Which cubic operators a lower bound can do without

Example 1: isodiazene, in 6-31G

Isodiazene (H₂N₂, SMILES [NH2+]=[N-], with its heavy atoms numbered from the left). Its nuclei are fixed at these points, in Å:
N1 0 0 −0.445
N2 0 0 0.742
H3 0 −0.876 −1.04
H4 0 0.876 −1.04
We keep 12 electrons in 20 localized RHF/6-31G orbitals, and freeze 4 core electrons. Filled in Hartree–Fock: 1 = σ(N1–N2), 2 = πx(N1–N2), 3 = σ(N1–H3), 4 = σ(N1–H4), 5 = sp(N2), 6 = py(N2). Empty: 7 = σ*(N1–N2), 8 = πx*(N1–N2), 9 = σ*(N1–H3), 10 = σ*(N1–H4). Outer (empty, and beyond the valence shells): 11–14 = s, px, py, pz on N1; 15–18 = s, px, py, pz on N2; 19 = s on H3; 20 = s on H4.

H is the Hamiltonian in these orbitals, defined by its integrals rounded to doubles, and E₀ is its lowest singlet energy, in this finite basis and not the continuum. Energies are in millihartree, measured from the Hartree–Fock energy, rounded to −109.90840 hartree. Hartree–Fock means the solution that our iterations reach, which need not be the lowest. Bounds are proved, rounding errors included, and other numbers are only computed. The bounds are rounded outwards, and the windows between them come from the printed numbers. A solve can stop short of its optimum, usually by under 0.1 millihartree, so two solves of the same program can differ slightly.

A lower bound L comes from a semidefinite program that writes H − L as a sum of squares, plus terms that vanish at this electron number and spin. The P, Q and G conditions supply the squares O†O in which O is a sum of terms a_p a_q (P), of terms a†_p a†_q (Q), or of terms a†_p a_q and a constant (G). The T2′ condition supplies (C + u)†(C + u) + (C + v)(C + v)†, whose three-body parts cancel. Here C is a sum of cubic terms a†_p a_q a_r, and u and v are sums of single annihilators. We use the doublet part of T2′, in which C has spin ½ and is a sum of terms E_pq a_r, where E_pq = a†_p↑ a_q↑ + a†_p↓ a_q↓. The dual program minimizes the energy over one- and two-electron density matrices that give the vanishing terms a zero mean and no allowed square a negative one. No real state need have these relaxed density matrices. A square's mean is a quadratic form in its coefficients, so each condition says that this form's matrix has no negative eigenvalue. To write it, we normal-order the terms with respect to Hartree–Fock, and count distinct products of spin-orbital operators as orthonormal.

An upper bound comes from a trial state, for which we try two or more choices of orbitals and starting point, suggested by a rough solve with T2′, and keep the most promising. Apart from the bound, we compute the state's second-order perturbation correction, from a random sample of its terms if there are too many to sum.

A selected-CI trial state of about 1 million determinants in localized orbitals gives E₀ ≤ −231.2, and second-order perturbation theory would lower its energy by 0.34. P, Q and G give E₀ ≥ −298.3, so the window between the bounds is 67.1 wide.

The whole T2′ matrix has rows for 20³ = 8000 index triples pqr. It gives E₀ ≥ −233.6, a window of 2.4. We now shrink it. Each round tries removing each of several sets of triples, solves again, and keeps the removal that loses least per triple. We stop after 11 rounds, or sooner if we have lost 40% of the whole matrix's gain or have fewer than four candidates.

The sets are built from these groups of orbitals. A group's change in occupation is the sum of |occupation − Hartree–Fock occupation| over its orbitals.
group | orbitals | change in occupation in the trial state
σ(N1–N2) | 1, 7 | 0.048
πx(N1–N2) | 2, 8 | 0.149
N1–H bonds | 3, 4, 9, 10 | 0.132
filled(N2) | 5, 6 | 0.073
outer(N1) | 11–14 | 0.021
outer(N2) | 15–18 | 0.031
outer(H) | 19, 20 | 0.006

Two measures of a set come from the present certificate, before any new solve. Its weight is its share of the squared coefficients of all the cubic terms. Its deletion cost is the mean that the squares would have at the relaxed density matrices, where they now vanish, if we just deleted those terms.

We consider the sets of triples with at least k indices in a union of up to k groups, for k = 1, 2 or 3. A round's candidates are those that hold between 5% and 60% of the remaining triples, counting as one any that would remove the same triples. We measure them all, or a random 50 if there are more. If there are more than eight, we try the five with the lowest ratio of deletion cost to (triples removed)^1.5, and three others at random.

Round 1, with 8000 triples. We try 8 of the 65 candidates.
set | triples | weight | deletion cost
(a) at least one index in N1–H bonds | 3904 | 44% | 86.8
(b) at least one index in outer(N1) | 3904 | 26% | 29.2
(c) at least one index in outer(H) | 2168 | 17% | 6.6
(d) at least two indices in filled(N2) ∪ outer(N1) | 1728 | 22% | 36.5
(e) all three indices in outer(N1) ∪ outer(N2) | 512 | 2.0% | 0.22
(f) at least two indices in outer(N1) ∪ outer(N2) | 2816 | 34% | 13.7
(g) at least two indices in outer(N1) ∪ outer(H) | 1728 | 22% | 6.3
(h) all three indices in filled(N2) ∪ outer(N2) ∪ outer(H) | 512 | 16% | 22.3
Losses (here and below, from the unrounded bounds), smallest first: (e) 0.12, (g) 3.3, (h) 5.2, (c) 6.4, (f) 8.4, (d) 12.8, (b) 25.0, (a) 46.6.
We remove (e), which leaves E₀ ≥ −233.7, a window of 2.5.

Round 2, with 7488 triples. We try 8 of the 64 candidates.
set | triples | weight | deletion cost
(a) at least one index in outer(N1) | 3456 | 25% | 29.1
(b) at least two indices in N1–H bonds ∪ outer(H) | 1728 | 33% | 57.9
(c) at least two indices in outer(N1) ∪ outer(N2) | 2304 | 34% | 13.5
(d) at least two indices in outer(N1) ∪ outer(H) | 1472 | 22% | 6.3
(e) at least two indices in outer(N2) ∪ outer(H) | 1472 | 31% | 10.0
(f) all three indices in σ(N1–N2) ∪ πx(N1–N2) ∪ N1–H bonds | 512 | 19% | 85.6
(g) all three indices in σ(N1–N2) ∪ πx(N1–N2) ∪ outer(N1) | 448 | 12% | 41.0
(h) all three indices in outer(N1) ∪ outer(N2) ∪ outer(H) | 488 | 1.5% | 0.18
Losses, smallest first: (h) 0.05, (d) 3.3, (e) 5.0, (c) 8.3, (g) 12.8, (a) 25.0, (b) 25.0, (f) 29.4.
We remove (h), which leaves E₀ ≥ −233.7, a window of 2.5.

Round 3, with 7000 triples. We try 8 of the 57 candidates.
set | triples | weight | deletion cost
(a) at least one index in N1–H bonds | 3904 | 46% | 86.6
(b) at least one index in outer(N1) | 3120 | 24% | 29.6
(c) at least one index in outer(H) | 1680 | 16% | 7.1
(d) at least two indices in N1–H bonds ∪ outer(N1) | 2464 | 37% | 68.9
(e) at least two indices in outer(N1) ∪ outer(H) | 1080 | 22% | 6.6
(f) at least two indices in outer(N2) ∪ outer(H) | 1080 | 31% | 10.3
(g) all three indices in σ(N1–N2) ∪ N1–H bonds ∪ outer(H) | 504 | 21% | 53.4
(h) all three indices in N1–H bonds ∪ outer(N1) ∪ outer(H) | 784 | 24% | 44.4
Losses, smallest first: (e) 3.3, (f) 5.0, (c) 6.4, (h) 13.1, (g) 17.8, (b) 25.0, (d) 32.8, (a) 47.1.
We remove (e), which leaves E₀ ≥ −237.0, a window of 5.8.

Round 4, with 5920 triples. We try 8 of the 51 candidates.
set | triples | weight | deletion cost
(a) at least one index in outer(N1) | 2160 | 20% | 24.8
(b) at least one index in outer(N2) | 3120 | 42% | 40.9
(c) at least one index in outer(H) | 1080 | 3.8% | 5.1
(d) at least two indices in N1–H bonds ∪ outer(N1) | 1792 | 24% | 58.0
(e) at least two indices in outer(N1) ∪ outer(N2) | 1440 | 35% | 11.5
(f) at least two indices in outer(N2) ∪ outer(H) | 960 | 29% | 10.3
(g) all three indices in σ(N1–N2) ∪ πx(N1–N2) ∪ outer(N2) | 448 | 19% | 36.2
(h) all three indices in N1–H bonds ∪ outer(N1) ∪ outer(N2) | 1024 | 21% | 34.1
Losses, smallest first: (f) 4.9, (c) 5.3, (e) 6.6, (g) 13.2, (h) 14.0, (a) 22.5, (b) 23.6, (d) 30.5.
We remove (e), which leaves E₀ ≥ −243.7, a window of 12.5.

Round 5, with 4480 triples. We try 8 of the 49 candidates.
set | triples | weight | deletion cost
(a) at least one index in σ(N1–N2) | 1664 | 33% | 45.7
(b) at least one index in outer(N1) | 1200 | 25% | 23.2
(c) at least one index in outer(N2) | 1680 | 25% | 31.7
(d) at least one index in outer(H) | 1080 | 7.8% | 5.0
(e) at least two indices in filled(N2) ∪ outer(N2) | 704 | 20% | 39.1
(f) at least two indices in outer(N2) ∪ outer(H) | 480 | 2.9% | 0.23
(g) all three indices in σ(N1–N2) ∪ N1–H bonds ∪ outer(N1) | 648 | 34% | 48.1
(h) all three indices in N1–H bonds ∪ outer(N2) ∪ outer(H) | 544 | 17% | 30.7
Losses, smallest first: (f) 0.31, (d) 5.3, (h) 11.7, (e) 15.6, (c) 17.0, (b) 20.3, (g) 24.3, (a) 36.9.
We remove (f), which leaves E₀ ≥ −244.0, a window of 12.8.

Round 6, with 4000 triples. We try 8 of the 55 candidates.
set | triples | weight | deletion cost
(a) at least one index in σ(N1–N2) | 1568 | 34% | 45.5
(b) at least one index in πx(N1–N2) | 1568 | 30% | 59.1
(c) at least one index in outer(N1) | 1200 | 26% | 23.1
(d) at least one index in outer(N2) | 1200 | 22% | 31.4
(e) all three indices in N1–H bonds ∪ filled(N2) | 216 | 19% | 34.4
(f) at least two indices in N1–H bonds ∪ filled(N2) | 1728 | 54% | 84.0
(g) at least two indices in N1–H bonds ∪ outer(N2) | 1408 | 42% | 50.8
(h) all three indices in σ(N1–N2) ∪ N1–H bonds ∪ outer(N2) | 648 | 26% | 40.5
Losses, smallest first: (e) 15.3, (d) 16.7, (c) 20.2, (h) 21.1, (g) 29.7, (b) 31.7, (a) 36.9, (f) 41.4.
We remove (d), which leaves E₀ ≥ −260.6, a window of 29.4.

Of the 64.7 that the whole matrix gains over P, Q and G, 88% of the triples keep 100%, 74% of the triples keep 95% and 35% of the triples keep 58%.

Example 2: the molecule H₂N₂ (SMILES N=N) with its H3–N1–N2–H4 dihedral at 88°, in 6-31G

The definitions and methods carry over from above, with every symbol now referring to this example.

The molecule H₂N₂ (SMILES N=N, with its heavy atoms numbered from the left), turned about its N1–N2 bond so that the dihedral H3–N1–N2–H4 is 88° (from 0°). Its nuclei are fixed at these points, in Å:
N1 −0.602 0.028 0.082
N2 0.602 −0.028 0.082
H3 −1.137 −0.582 −0.575
H4 1.137 0.582 −0.575
We keep 12 electrons in 20 localized RHF/6-31G orbitals, and freeze 4 core electrons. Filled in Hartree–Fock: 1 = sp(N1), 2 = σ(N1–N2), 3 = π(N1–N2), 4 = σ(N1–H3), 5 = sp(N2), 6 = σ(N2–H4). Empty: 7 = σ*(N1–N2), 8 = π*(N1–N2), 9 = σ*(N1–H3), 10 = σ*(N2–H4). Outer (empty, and beyond the valence shells): 11–14 = s, px, py, pz on N1; 15–18 = s, px, py, pz on N2; 19 = s on H3; 20 = s on H4.

Energies are in millihartree, measured from the Hartree–Fock energy, rounded to −109.81586 hartree.

A selected-CI trial state of about 1 million determinants in natural orbitals gives E₀ ≤ −258.4, and second-order perturbation theory would lower its energy by 1.1. P, Q and G give E₀ ≥ −346.8, so the window between the bounds is 88.4 wide.

The whole T2′ matrix has rows for 20³ = 8000 index triples pqr. It gives E₀ ≥ −264.1, a window of 5.7. We now shrink it.

We sort the orbitals into classes: c = 1, 3, 5, 8 (most correlated, with an occupation in the trial state more than 0.1 from Hartree–Fock's); f = 2, 4, 6 (other filled); e = 7, 9, 10 (other empty valence); o = 11–20 (outer). A pattern such as o†co stands for the terms a†_p a_q a_r with p in o, one of q and r in c and the other in o, and ∗ is any orbital.

We consider the patterns with at most one ∗.

Round 1, with 8000 triples. We try 8 of the 22 candidates.
set | triples | weight | deletion cost
c†c∗ | 576 | 13% | 68.8
o†fo | 600 | 7.7% | 1.1
o†eo | 600 | 8.3% | 1.0
o†e∗ | 1110 | 13% | 3.7
o†oo | 1000 | 3.7% | 0.52
o†o∗ | 3000 | 46% | 8.9
∗†cf | 480 | 8.3% | 48.4
∗†oo | 2000 | 4.2% | 8.0
Losses (here and below, from the unrounded bounds), smallest first: o†oo 0.24, o†eo 0.55, o†fo 0.58, ∗†oo 1.9, o†e∗ 2.2, o†o∗ 5.8, ∗†cf 14.7, c†c∗ 27.2.
We remove o†oo, which leaves E₀ ≥ −264.3, a window of 5.9.

Round 2, with 7000 triples. We try 8 of the 23 candidates.
set | triples | weight | deletion cost
o†fo | 600 | 8.8% | 1.2
o†eo | 600 | 8.3% | 0.99
o†e∗ | 1110 | 13% | 3.7
o†o∗ | 2000 | 45% | 8.8
∗†co | 1600 | 33% | 12.9
∗†fe | 360 | 6.9% | 7.8
∗†fo | 1200 | 14% | 4.9
∗†oo | 1000 | 0.5% | 6.9
Losses, smallest first: o†eo 0.56, o†fo 0.93, ∗†oo 1.7, ∗†fo 1.9, o†e∗ 2.5, ∗†fe 2.9, o†o∗ 5.5, ∗†co 8.7.
We remove o†eo, which leaves E₀ ≥ −264.9, a window of 6.5.

Round 3, with 6400 triples. We try 8 of the 26 candidates.
set | triples | weight | deletion cost
c†oo | 400 | 0.2% | 4.0
f†o∗ | 900 | 1.1% | 8.1
e†o∗ | 900 | 9.7% | 4.0
o†fo | 600 | 10% | 1.4
o†o∗ | 1400 | 41% | 8.0
∗†cf | 480 | 10% | 49.3
∗†fo | 1200 | 16% | 5.0
∗†oo | 1000 | 0.5% | 6.3
Losses, smallest first: c†oo 0.84, o†fo 1.0, e†o∗ 1.4, ∗†oo 1.7, ∗†fo 2.6, f†o∗ 3.1, o†o∗ 5.0, ∗†cf 17.0.
We remove e†o∗, which leaves E₀ ≥ −266.4, a window of 8.0.

Round 4, with 5500 triples. We try 8 of the 25 candidates.
set | triples | weight | deletion cost
f†e∗ | 333 | 3.1% | 22.1
f†oo | 300 | 0.1% | 1.6
o†co | 800 | 32% | 6.1
o†fo | 600 | 15% | 1.6
o†o∗ | 1400 | 47% | 8.4
∗†co | 1360 | 34% | 11.7
∗†fo | 1020 | 16% | 2.5
∗†oo | 700 | 0.2% | 4.2
Losses, smallest first: f†oo 1.0, o†fo 1.7, ∗†oo 1.7, ∗†fo 2.3, o†co 4.2, o†o∗ 6.0, f†e∗ 8.4, ∗†co 9.2.
We remove ∗†fo, which leaves E₀ ≥ −268.6, a window of 10.2.

Round 5, with 4480 triples. We try 8 of the 24 candidates.
set | triples | weight | deletion cost
c†co | 320 | 1.5% | 4.5
c†e∗ | 444 | 3.9% | 17.9
f†o∗ | 720 | 0.5% | 7.1
o†cf | 240 | 0.8% | 13.4
o†co | 800 | 42% | 7.1
o†e∗ | 510 | 7.0% | 3.1
∗†co | 1360 | 44% | 12.7
∗†oo | 700 | 0.3% | 5.4
Losses, smallest first: ∗†oo 3.4, o†e∗ 3.5, c†co 4.1, o†co 5.1, f†o∗ 5.4, o†cf 9.8, c†e∗ 10.8, ∗†co 12.5.
We remove ∗†oo, which leaves E₀ ≥ −272.0, a window of 13.6.

Round 6, with 3780 triples. We try 8 of the 23 candidates.
set | triples | weight | deletion cost
c†e∗ | 444 | 3.3% | 16.8
f†co | 240 | 0.2% | 1.4
f†o∗ | 420 | 0.3% | 3.1
e†c∗ | 192 | 7.2% | 24.2
o†cf | 240 | 0.7% | 13.8
o†co | 800 | 45% | 12.1
o†e∗ | 510 | 6.5% | 3.6
∗†co | 1360 | 47% | 17.4
Losses, smallest first: f†co 1.4, f†o∗ 3.0, o†e∗ 3.8, c†e∗ 10.2, o†co 10.4, o†cf 11.6, e†c∗ 14.2, ∗†co 16.5.
We remove f†co, which leaves E₀ ≥ −273.4, a window of 15.0.

Round 7, with 3540 triples. We try 8 of the 25 candidates.
set | triples | weight | deletion cost
f†c∗ | 192 | 11% | 15.7
f†eo | 180 | 0.1% | 1.6
o†ce | 240 | 2.9% | 2.1
o†co | 800 | 45% | 11.9
o†fe | 180 | 1.6% | 0.95
o†e∗ | 510 | 6.7% | 3.8
∗†cf | 480 | 14% | 48.4
∗†co | 1120 | 46% | 16.2
Losses, smallest first: o†fe 1.3, f†eo 1.6, o†ce 2.6, o†e∗ 3.9, f†c∗ 5.8, o†co 10.4, ∗†co 15.0, ∗†cf 25.4.
We remove o†fe, which leaves E₀ ≥ −274.8, a window of 16.4.

Round 8, with 3360 triples. We try 8 of the 24 candidates.
set | triples | weight | deletion cost
c†o∗ | 560 | 1.9% | 8.3
e†c∗ | 192 | 7.1% | 23.8
o†ce | 240 | 2.5% | 1.7
o†co | 800 | 46% | 12.0
o†e∗ | 330 | 4.5% | 2.2
∗†ce | 480 | 11% | 24.5
∗†co | 1120 | 48% | 16.4
∗†ff | 180 | 5.2% | 26.3
Losses, smallest first: o†ce 2.2, o†e∗ 2.6, c†o∗ 7.1, o†co 10.5, ∗†ff 12.7, e†c∗ 14.5, ∗†ce 14.8, ∗†co 15.3.
We remove o†e∗, which leaves E₀ ≥ −277.4, a window of 19.0.

Round 9, with 3030 triples. We try 8 of the 25 candidates.
set | triples | weight | deletion cost
c†c∗ | 576 | 17% | 60.1
c†f∗ | 204 | 5.6% | 13.8
c†o∗ | 560 | 2.3% | 9.0
f†eo | 180 | 0.1% | 1.8
o†co | 800 | 50% | 11.7
∗†cf | 480 | 13% | 41.5
∗†co | 1120 | 52% | 16.0
∗†eo | 420 | 0.4% | 6.5
Losses, smallest first: f†eo 2.1, ∗†eo 5.2, c†o∗ 8.1, c†f∗ 9.9, o†co 10.5, ∗†co 15.3, ∗†cf 24.9, c†c∗ 34.6.
We remove f†eo, which leaves E₀ ≥ −279.4, a window of 21.0.

Round 10, with 2850 triples. We try 8 of the 23 candidates.
set | triples | weight | deletion cost
c†co | 320 | 2.1% | 4.5
c†e∗ | 444 | 3.7% | 16.9
c†o∗ | 560 | 2.3% | 8.2
o†cc | 160 | 1.7% | 19.4
o†cf | 240 | 0.7% | 11.9
o†co | 800 | 49% | 12.1
o†c∗ | 1200 | 51% | 40.9
∗†co | 1120 | 51% | 16.4
Losses, smallest first: c†co 4.5, c†o∗ 7.7, o†co 11.4, c†e∗ 11.6, o†cc 12.2, o†cf 12.6, ∗†co 16.2, o†c∗ 30.8.
We remove c†o∗, which leaves E₀ ≥ −287.1, a window of 28.7.

Round 11, with 2290 triples. We try 8 of the 19 candidates.
set | triples | weight | deletion cost
e†c∗ | 192 | 7.4% | 24.2
o†cf | 240 | 0.8% | 13.3
o†co | 800 | 48% | 12.5
o†c∗ | 1200 | 51% | 41.8
o†f∗ | 330 | 1.0% | 19.8
∗†ce | 240 | 9.0% | 19.8
∗†ff | 180 | 6.6% | 28.9
∗†fe | 180 | 9.9% | 8.7
Losses, smallest first: ∗†fe 4.5, ∗†ce 11.0, o†co 11.6, o†cf 13.6, ∗†ff 15.5, o†f∗ 16.4, e†c∗ 16.9, o†c∗ 32.6.
We remove o†co, which leaves E₀ ≥ −298.7, a window of 40.3.

Of the 82.7 that the whole matrix gains over P, Q and G, 69% of the triples keep 97%, 44% of the triples keep 89% and 19% of the triples keep 58%.

Example 3: trans-diazene with its H1–N2–N3–H4 dihedral at 150°, in 6-31G

The definitions and methods carry over from above, with every symbol now referring to this example.

trans-diazene (H₂N₂, SMILES [H]/N=N/[H], with its heavy atoms numbered from the left), turned about its N2–N3 bond so that the dihedral H1–N2–N3–H4 is 150° (from 180°). Its nuclei are fixed at these points, in Å:
H1 0.621 −1.196 0.221
N2 −0.18 −0.59 −0.032
N3 0.18 0.59 −0.032
H4 −0.621 1.196 0.221
We keep 12 electrons in 20 localized RHF/6-31G orbitals, and freeze 4 core electrons. Filled in Hartree–Fock: 1 = σ(H1–N2), 2 = sp(N2), 3 = σ(N2–N3), 4 = π(N2–N3), 5 = sp(N3), 6 = σ(N3–H4). Empty: 7 = σ*(H1–N2), 8 = σ*(N2–N3), 9 = π*(N2–N3), 10 = σ*(N3–H4). Outer (empty, and beyond the valence shells): 11 = s on H1; 12–15 = s, px, py, pz on N2; 16–19 = s, px, py, pz on N3; 20 = s on H4.

Energies are in millihartree, measured from the Hartree–Fock energy, rounded to −109.91193 hartree.

A selected-CI trial state of about 1.6 million determinants in localized orbitals gives E₀ ≤ −247.0, and second-order perturbation theory would lower its energy by 0.27. P, Q and G give E₀ ≥ −310.4, so the window between the bounds is 63.4 wide.

The whole T2′ matrix has rows for 20³ = 8000 index triples pqr. It gives E₀ ≥ −249.2, a window of 2.2. We now shrink it. Where two tries are the same up to symmetry, we may solve just one.

The sets are built from these groups of orbitals. A group's change in occupation is the sum of |occupation − Hartree–Fock occupation| over its orbitals.
group | orbitals | change in occupation in the trial state
N–H bonds | 1, 6, 7, 10 | 0.121
sp(N2) | 2 | 0.027
σ(N2–N3) | 3, 8 | 0.057
π(N2–N3) | 4, 9 | 0.211
sp(N3) | 5 | 0.027
outer(H) | 11, 20 | 0.004
outer(N) | 12–19 | 0.054

We consider the sets of triples with at least k indices in a union of up to k groups, for k = 1, 2 or 3.

Round 1, with 8000 triples. We try 8 of the 52 candidates.
set | triples | weight | deletion cost
(a) at least one index in outer(H) | 2168 | 20% | 6.0
(b) all three indices in outer(N) | 512 | 1.6% | 0.14
(c) at least two indices in outer(N) | 2816 | 33% | 14.4
(d) at least two indices in sp(N2) ∪ σ(N2–N3) | 486 | 11% | 38.6
(e) at least two indices in σ(N2–N3) ∪ outer(H) | 832 | 16% | 25.8
(f) at least two indices in π(N2–N3) ∪ outer(H) | 832 | 19% | 53.8
(g) all three indices in outer(H) ∪ outer(N) | 1000 | 2.9% | 0.25
(h) at least two indices in outer(H) ∪ outer(N) | 4000 | 47% | 16.9
Losses (here and below, from the unrounded bounds), smallest first: (b) 0.11, (g) 0.16, (a) 6.5, (c) 7.1, (h) 8.9, (e) 11.5, (d) 15.2, (f) 16.6.
We remove (g), which leaves E₀ ≥ −249.4, a window of 2.4.

Round 2, with 7000 triples. We try 8 of the 46 candidates.
set | triples | weight | deletion cost
(a) at least one index in outer(H) | 1680 | 18% | 6.5
(b) at least two indices in outer(N) | 1920 | 33% | 14.7
(c) at least two indices in sp(N2) ∪ outer(N) | 2506 | 40% | 32.9
(d) at least two indices in sp(N3) ∪ outer(H) | 382 | 15% | 11.8
(e) at least two indices in sp(N3) ∪ outer(N) | 2506 | 40% | 32.8
(f) at least two indices in outer(H) ∪ outer(N) | 3000 | 47% | 17.1
(g) all three indices in N–H bonds ∪ σ(N2–N3) ∪ outer(H) | 504 | 22% | 52.5
(h) all three indices in N–H bonds ∪ π(N2–N3) ∪ outer(H) | 504 | 24% | 67.4
Losses, smallest first: (d) 3.8, (a) 6.6, (b) 7.0, (f) 8.7, (g) 14.7, (h) 15.8, (c) 17.6, (e) 17.6.
We remove (f), which leaves E₀ ≥ −258.1, a window of 11.1.

Round 3, with 4000 triples. We try 8 of the 49 candidates.
set | triples | weight | deletion cost
(a) at least one index in σ(N2–N3) | 1568 | 31% | 49.5
(b) at least one index in outer(H) | 600 | 6.1% | 4.6
(c) at least two indices in N–H bonds ∪ σ(N2–N3) | 1728 | 59% | 69.7
(d) at least two indices in N–H bonds ∪ outer(N) | 1984 | 54% | 59.5
(e) at least two indices in sp(N2) ∪ π(N2–N3) | 486 | 17% | 53.6
(f) at least two indices in σ(N2–N3) ∪ outer(H) | 416 | 12% | 17.9
(g) at least two indices in σ(N2–N3) ∪ outer(N) | 992 | 23% | 29.0
(h) at least two indices in π(N2–N3) ∪ sp(N3) | 486 | 17% | 53.6
Losses, smallest first: (b) 4.9, (f) 12.4, (g) 22.0, (e) 24.0, (h) 24.0, (d) 34.6, (a) 37.6, (c) 40.3.
We remove (b), which leaves E₀ ≥ −263.0, a window of 16.0.

Round 4, with 3400 triples. We try 8 of the 40 candidates.
set | triples | weight | deletion cost
(a) at least two indices in N–H bonds | 736 | 42% | 38.3
(b) at least one index in σ(N2–N3) | 1352 | 31% | 48.2
(c) at least one index in sp(N3) | 727 | 17% | 29.7
(d) at least two indices in N–H bonds ∪ σ(N2–N3) | 1512 | 60% | 61.0
(e) at least two indices in N–H bonds ∪ outer(N) | 1888 | 55% | 50.9
(f) at least two indices in σ(N2–N3) ∪ outer(N) | 968 | 23% | 28.0
(g) all three indices in N–H bonds ∪ sp(N2) ∪ outer(N) | 725 | 39% | 38.8
(h) all three indices in N–H bonds ∪ σ(N2–N3) ∪ outer(N) | 1080 | 48% | 43.9
Losses, smallest first: (g) 16.4, (c) 19.0, (f) 21.0, (a) 22.6, (h) 23.6, (e) 31.4, (b) 35.3, (d) 36.5.
We remove (e), which leaves E₀ ≥ −294.4, a window of 47.4.

Of the 61.2 that the whole matrix gains over P, Q and G, 88% of the triples keep 100% and 19% of the triples keep 26%.